Random springs in a harmonic rhombic chain: the zero-point energy

Atoms of mass 1 on the infinite rhombic chain (each hub A is linked to the next through two B sites in parallel) have one displacement x each. An A site (1/3 of all) has 4 neighbours, and a B site has 2 neighbours. A bond costs ½K(x_i − x_j)², with K = 1, and each site has a tether ½x². Independently, with probability 2/3, each bond has its stiffness multiplied by 4.
Bound the quantum ground-state energy per atom, e, with ħ = 1.

Bounds and ranges, including those in percent, are rounded outwards (lower ends down, upper ends up). Gaps and other percentages come from the printed bounds.

Let ξ = 1 or 4 be the factor on a bond's stiffness, so that ξ_k = ⟨ξᵏ⟩ = 3, 11, 43, 171. With D the force-constant matrix in mass-weighted coordinates, e = ½ tr √D per atom. This is 0.924716 to 0.924717 if every ξ = 1, and 1.605654 to 1.605655 if every ξ = 4. It is jointly concave in the ξ's and, as a trace norm, jointly convex in their square roots. By Jensen's inequality, the uniform crystal with ξ = 3 gives e ≤ 1.4170, and that with ξ = 25/9 = ⟨√ξ⟩² gives e ≥ 1.3713. Raising one ξ lowers D^(−1/2), and with it the slope of e in any other, so e is also concave in the probability. Two pure domains thus give e ≥ 1/3 × 0.924716 + 2/3 × 1.605654 ≥ 1.3786.

At most μ₀ = 1 mode per atom can have ω > 0. The moments μ_k = tr Dᵏ per atom are sums over closed walks on the springs. Staying on one has the weight K(1/m_i + 1/m_j), and stepping to another at the same atom ±K/m (a tether is a spring with one end fixed). Using one bond j times brings a factor ξ_j:
μ₁ = 1 + (8/3)ξ₁ = 9
μ₂ = 1 + (16/3)ξ₁ + (16/3)ξ₂ + (16/3)ξ₁² = 371/3
μ₃ = 1 + 8ξ₁ + 16ξ₂ + 16ξ₁² + (32/3)ξ₃ + 32ξ₁ξ₂ + 8ξ₁³ = 6227/3
μ₄ = 1 + (32/3)ξ₁ + 32ξ₂ + 32ξ₁² + (128/3)ξ₃ + 128ξ₁ξ₂ + 32ξ₁³ + (64/3)ξ₄ + (256/3)ξ₁ξ₃ + 48ξ₂² + 96ξ₁²ξ₂ + (32/3)ξ₁⁴ = 115283/3

Now 2e sums ω over the modes, and μ_k sums ω²ᵏ. By Hölder's inequality, e ≤ ½√(μ₀μ₁) ≤ 1.5000 and e ≥ ½√(μ₁³/μ₂) ≥ 1.2139. Polynomials that are nonnegative for ω ≥ 0 and have no odd power beyond ω, summed over the modes, do better:
(ω − 2)²(ω − 4)²(ω² + 12ω + 44) = ω⁶ − 48ω⁴ + 1200ω² − 3456ω + 2816 ≥ 0, so 6912e ≤ 2816μ₀ + 1200μ₁ − 48μ₂ + μ₃, or e ≤ 1.4115.
ω(ω − 3)²(ω − 4)²(61ω³ + 854ω² + 4309ω + 8232) = 61ω⁸ − 3194ω⁶ + 64621ω⁴ − 762480ω² + 1185408ω ≥ 0, so 2370816e ≥ 762480μ₁ − 64621μ₂ + 3194μ₃ − 61μ₄, or e ≥ 1.3313.

Such polynomials with n double roots need the moments up to μ_2n, and the best roots are Gauss nodes. The moments are exact, from an expansion in the fluctuations of ξ with the listed number of terms.
n | μ_2n/μ_(2n−1) | terms | e ≥ | e ≤ | gap/upper bound | seconds from n − 1 to n
2 | 18.5 | 112 | 1.346 | 1.410 | 4.5% | 0.003
3 | 20.2 | 476 | 1.3743 | 1.3983 | 1.7% | 0.005
4 | 21.0 | 1818 | 1.3862 | 1.3953 | 0.65% | 0.009
5 | 21.6 | 6394 | 1.3907 | 1.3946 | 0.28% | 0.03
6 | 21.9 | 21550 | 1.39264 | 1.39427 | 0.12% | 0.1
8 | 22.5 | 230603 | 1.393900 | 1.394164 | 0.019% | 1
10 | 22.8 | 2334982 | 1.394105 | 1.394153 | 0.0034% | 17
In all, 1.394105 ≤ e ≤ 1.394153.

The random mixture lies 1.119% to 1.123% above two pure domains. At other probabilities, with n = 9:
probability | μ₁ | μ₂ | e ≥ | e ≤ | excess over domains
0.1 | 67/15 | 30.28 | 0.998739 | 0.998787 | 0.597% to 0.603%
0.25 | 17/3 | 52 | 1.107490 | 1.107569 | 1.145% to 1.153%
0.5 | 23/3 | 93 | 1.282269 | 1.282373 | 1.350% to 1.359%
0.75 | 29/3 | 140 | 1.448465 | 1.448564 | 0.908% to 0.916%
0.9 | 163/15 | 171.08 | 1.543852 | 1.543938 | 0.409% to 0.415%